Sums of squares for a spin-½ chain with XIZ, ZIX, XZ, ZX and YY terms

Each site n ∈ ℤ has a spin ½, with Pauli matrices Xₙ, Yₙ, Zₙ, and

H = Σₙ [XₙZₙ₊₂ + ZₙXₙ₊₂ + XₙZₙ₊₁ + ZₙXₙ₊₁ + 0.75 YₙYₙ₊₁].

Bound the ground-state energy per site, e, by writing H as a constant plus squares.

Bounds are rounded outwards (lower ones down, upper ones up), but values after ≈ are rounded to the nearest. Gaps come from the printed numbers.

Term by term, e ≥ −4.75. Anticommuting terms do better, with a term shared among its translates where that helps: (Z₁X₃ + 0.5X₁Z₂ + 0.5X₂Z₃)² = 1.5 and (X₁Z₃ + Z₁X₂ + 0.75Y₂Y₃)² = 2.5625, so e ≥ −√1.5 − √2.5625 ≥ −2.826.

A square A†A has a nonnegative mean, and a Pauli string's lies in [−1, 1]. Write ≃ for equality once summed over translates.
A = 3 + Y₁Y₂ + 3X₁Z₃ + 3Y₁Y₃ + 3Z₁X₃ has A†A = 37 + 6Y₁Y₂ + 6Y₂Y₃ + 36X₁Z₃ + 36Y₁Y₃ + 36Z₁X₃ ≃ 37 + 12Y₁Y₂ + 36X₁Z₃ + 36Y₁Y₃ + 36Z₁X₃.
B = 3 + 2X₁Z₂ + 3Y₁Y₂ + 2Z₁X₂ − 2Y₂Y₃ − 2Y₁Y₃ has B†B = 34 + 24X₁Z₂ + 34Y₁Y₂ + 24Z₁X₂ − 24Y₂Y₃ − 24Y₁Y₃ ≃ 34 + 24X₁Z₂ + 10Y₁Y₂ + 24Z₁X₂ − 24Y₁Y₃.
The summand of H is then ≃ (1/36) A†A + (1/24) B†B − 22/9, so e ≥ −22/9 ≈ −2.4444.

A better choice:
C = 3 + X₁Z₂ + Y₁Y₂ + Z₁X₂ + X₂Z₃ + Y₂Y₃ + Z₂X₃ + X₁Z₃ + Z₁X₃ has C†C = 17 + 2X₁X₂ + 8X₁Z₂ + 8Y₁Y₂ + 8Z₁X₂ + 2Z₁Z₂ + 2X₂X₃ + 8X₂Z₃ + 8Y₂Y₃ + 8Z₂X₃ + 2Z₂Z₃ + 2X₁X₃ + 6X₁Z₃ + 4Y₁Y₃ + 6Z₁X₃ + 2Z₁Z₃ ≃ 17 + 4X₁X₂ + 16X₁Z₂ + 16Y₁Y₂ + 16Z₁X₂ + 4Z₁Z₂ + 2X₁X₃ + 6X₁Z₃ + 4Y₁Y₃ + 6Z₁X₃ + 2Z₁Z₃.
D = 12 + 2X₂Z₃ + 2Y₂Y₃ + 2Z₂X₃ + 2X₃Z₄ + 2Y₃Y₄ + 2Z₃X₄ + 3X₁Z₃ + 3Z₁X₃ + 3X₃Z₅ + 3Z₃X₅ has D†D ≃ 204 + 24X₁X₂ + 112X₁Z₂ + 112Y₁Y₂ + 112Z₁X₂ + 24Z₁Z₂ + 8X₁X₃ + 144X₁Z₃ + 44Y₁Y₃ + 144Z₁X₃ + 8Z₁Z₃ + 24X₁X₄ + 24Z₁Z₄ + 18X₁X₅ + 18Z₁Z₅.
E = 5Y₁ + 8Y₂ − 7Y₃ − 8iX₂Z₃ + 8iZ₂X₃ − 6iX₁Z₃ + 6iZ₁X₃ − 6iX₃Z₅ + 6iZ₃X₅ has E†E = 410 + 96X₁X₂ + 80Y₁Y₂ + 96Z₁Z₂ − 240X₂X₃ − 240Y₂Y₃ − 240Z₂Z₃ − 144X₁X₃ − 142Y₁Y₃ − 144Z₁Z₃ + 84X₃X₅ − 72Y₃Y₅ + 84Z₃Z₅ − 96X₂X₅ − 96Z₂Z₅ − 72X₁X₅ − 72Z₁Z₅ ≃ 410 − 144X₁X₂ − 160Y₁Y₂ − 144Z₁Z₂ − 60X₁X₃ − 214Y₁Y₃ − 60Z₁Z₃ − 96X₁X₄ − 96Z₁Z₄ − 72X₁X₅ − 72Z₁Z₅.
The summand of H is then ≃ 0.0192 C†C + 0.00614 D†D + 0.00154 E†E − 2.21036 − 0.0024 X₁X₂ + 0.00512 X₁Z₂ + 0.00152 Y₁Y₂ + 0.00512 Z₁X₂ − 0.0024 Z₁Z₂ + 0.00488 X₁X₃ + 0.00064 X₁Z₃ − 0.0174 Y₁Y₃ + 0.00064 Z₁X₃ + 0.00488 Z₁Z₃ + 0.00048 X₁X₄ + 0.00048 Z₁Z₄ + 0.00036 X₁X₅ + 0.00036 Z₁Z₅, so e ≥ −2.25704, after subtracting the sizes of the leftover strings.

Matrix-product states of bond dimension χ give e ≤ −2.042 (χ = 2) and −2.089 (χ = 4 to 32). From its unrounded means, the best has ⟨C†C⟩ = 0.98, ⟨D†D⟩ = 9.9 and ⟨E†E⟩ = 30.7. With their weights these contribute 0.019 + 0.061 + 0.047 = 0.127 to its excess of about 0.168 over −2.25704, and the leftover strings the rest. The best product state found has −2.0000, which puts the correlation energy at about 0.0890. Gaps to −2.089 below are fractions of that.

A semidefinite program finds the best squares built from all strings, of limited length, in a window of sites, with leftover terms of H bounded by their size:

most factors | most sites spanned | window | strings | e ≥ | gap | time
1 | 1 | 4 | 13 | −3.87501 | 20× | 0.02 s
1 | 1 | 12 | 37 | −3.87501 | 20× | 0.03 s
2 | 2 | 4 | 40 | −2.439 | 393% | 0.02 s
2 | 2 | 10 | 112 | −2.324 | 264% | 0.1 s
2 | 3 | 6 | 100 | −2.139 | 56% | 0.1 s
3 | 3 | 4 | 112 | −2.439 | 393% | 0.08 s
3 | 3 | 6 | 208 | −2.115 | 29% | 0.7 s
2 | 3 | 10 | 184 | −2.122 | 37% | 0.9 s
3 | 3 | 8 | 304 | −2.105 | 18% | 3 s
3 | 4 | 6 | 397 | −2.103 | 16% | 3 s

So −2.103 ≤ e ≤ −2.089. The lower bound comes from the row (3, 4, 6), by a separate certificate that is not printed.

uncertified mean | best row's optimum | trial state
XₙZₙ₊₂ | −0.592 | −0.573
ZₙXₙ₊₂ | −0.592 | −0.573
XₙZₙ₊₁ | −0.454 | −0.467
ZₙXₙ₊₁ | −0.454 | −0.467
YₙYₙ₊₁ | −0.014 | −0.011
XₙXₙ₊₁ | 0.457 | 0.466
ZₙZₙ₊₁ | 0.457 | 0.466
XₙXₙ₊₂ | 0.359 | 0.390
YₙYₙ₊₂ | 0.195 | 0.176